Excited levels of a potential that changes its power, bounded by tangent power laws

In the continuum in three dimensions, H = −∇² + V(r) (ħ = 1, mass ½), with V(r) = 4r⁴/(1 + r²). A level (n,ℓ) has n radial nodes and angular momentum ℓ. Bound (0,5), (1,4), (2,3), (1,5), (0,8), (6,0), (2,8), (8,1) and (0,20), with errors relative to each level's kinetic energy.

Bounds are rounded outwards (lower ones down, upper ones up). Errors and gaps come from the printed numbers.

Here V′ = 8r³(2 + r²)/(1 + r²)² is positive, and V″ = 8r²(6 + 3r² + r⁴)/(1 + r²)³. If V is a convex function of h(r), each tangent c + a h lies below V and bounds every level from below, by min–max. Concavity gives upper bounds. Any contact radius t is valid. The tables round the best t, and give the tangent's a and c, the level in the potential a h, and the bound that results. Errors are measured from the middle of the node count's intervals, in the last table.

For h = r², rV″ − V′ = 32r³/(1 + r²)³ is positive, so V is convex in h. Then a = 4t²(2 + t²)/(1 + t²)² and c = −4t⁴/(1 + t²)². The oscillator gives E ≥ c + M√a, with M = 4n + 2ℓ + 3. This is best where t³V′ = 8t⁶(2 + t²)/(1 + t²)² equals 0.5M².
level | M | t | a | c | level of a h | lower | error
(0,5) | 13 | 1.83 | 3.78850 | −2.3719 | 25.3033 | 22.931 | 0.68%
(1,4) | 15 | 1.96 | 3.8294 | −2.518 | 29.353 | 26.83 | 1.7%
(2,3) | 17 | 2.1 | 3.8633 | −2.658 | 33.414 | 30.75 | 2.2%
(1,5) | 17 | 2.1 | 3.8633 | −2.658 | 33.414 | 30.75 | 1.2%
(0,8) | 19 | 2.2 | 3.88272 | −2.7474 | 37.4388 | 34.691 | 0.28%
(6,0) | 27 | 2.6 | 3.9336 | −3.035 | 53.550 | 50.51 | 2.0%
(2,8) | 27 | 2.6 | 3.9336 | −3.035 | 53.550 | 50.51 | 0.70%
(8,1) | 37 | 3 | 3.9600 | −3.240 | 73.629 | 70.38 | 1.4%
(0,20) | 43 | 3.3 | 3.97171 | −3.3555 | 85.6953 | 82.339 | 0.034%

For h = r⁴, rV″ − 3V′ = −16r⁵(3 + r²)/(1 + r²)³ is negative, so V is concave in h. Then a = 2(2 + t²)/(1 + t²)² and c = 2t⁶/(1 + t²)². By scaling, E ≤ c + ε a^(1/3), where ε is a node-count bound for −∇² + r⁴.
level | ε | t | a | c | level of a h | upper | error
(0,5) | 23.941 | 1.86 | 0.54903 | 4.164 | 19.604 | 23.77 | 6.0%
(1,4) | 30.507 | 2 | 0.4800 | 5.12 | 23.89 | 29.1 | 14%
(2,3) | 37.037 | 2.2 | 0.4011 | 6.65 | 27.31 | 34.0 | 17%
(1,5) | 35.735 | 2.1 | 0.4380 | 5.86 | 27.14 | 33.0 | 12%
(0,8) | 39.192 | 2.2 | 0.40111 | 6.649 | 28.904 | 35.56 | 4.4%
(6,0) | 70.253 | 2.8 | 0.2518 | 12.33 | 44.36 | 56.7 | 21%
(2,8) | 66.398 | 2.7 | 0.27036 | 11.275 | 42.934 | 54.3 | 13%
(8,1) | 106.84 | 3.2 | 0.19377 | 17.00 | 61.82 | 78.9 | 22%
(0,20) | 114.54 | 3.3 | 0.18236 | 18.270 | 64.953 | 83.23 | 2.0%

A validated node count gives the true levels. They are shown with the gap between the best bounds above, the uncertified kinetic energy and mean radius, and the local power 1 + rV″/V′ there:
level | E between | envelope gap | ⟨T⟩ | ⟨r⟩ | power
(0,5) | 23.0168 and 23.0170 | 6.7% | 12.6 | 1.79 | 2.18
(1,4) | 27.073 and 27.074 | 15% | 14.7 | 1.86 | 2.16
(2,3) | 31.119 and 31.120 | 19% | 16.7 | 1.94 | 2.15
(1,5) | 30.958 and 30.959 | 13% | 16.7 | 1.99 | 2.14
(0,8) | 34.7426 and 34.7427 | 4.6% | 18.7 | 2.17 | 2.10
(6,0) | 51.051 and 51.052 | 23% | 26.8 | 2.35 | 2.08
(2,8) | 50.696 and 50.697 | 14% | 26.7 | 2.49 | 2.07
(8,1) | 70.895 and 70.896 | 23% | 36.8 | 2.75 | 2.05
(0,20) | 82.3534 and 82.3535 | 2.1% | 42.8 | 3.27 | 2.03

Of the eight steps between these levels in order of energy, the envelopes prove (0,5) < (1,4), (1,4) < (1,5), (2,3) < (0,8), (0,8) < (2,8), (6,0) < (8,1) and (8,1) < (0,20). Convexity in r² itself (Baumgartner–Grosse–Martin) puts (2,3) above (1,5), in fact by 0.16.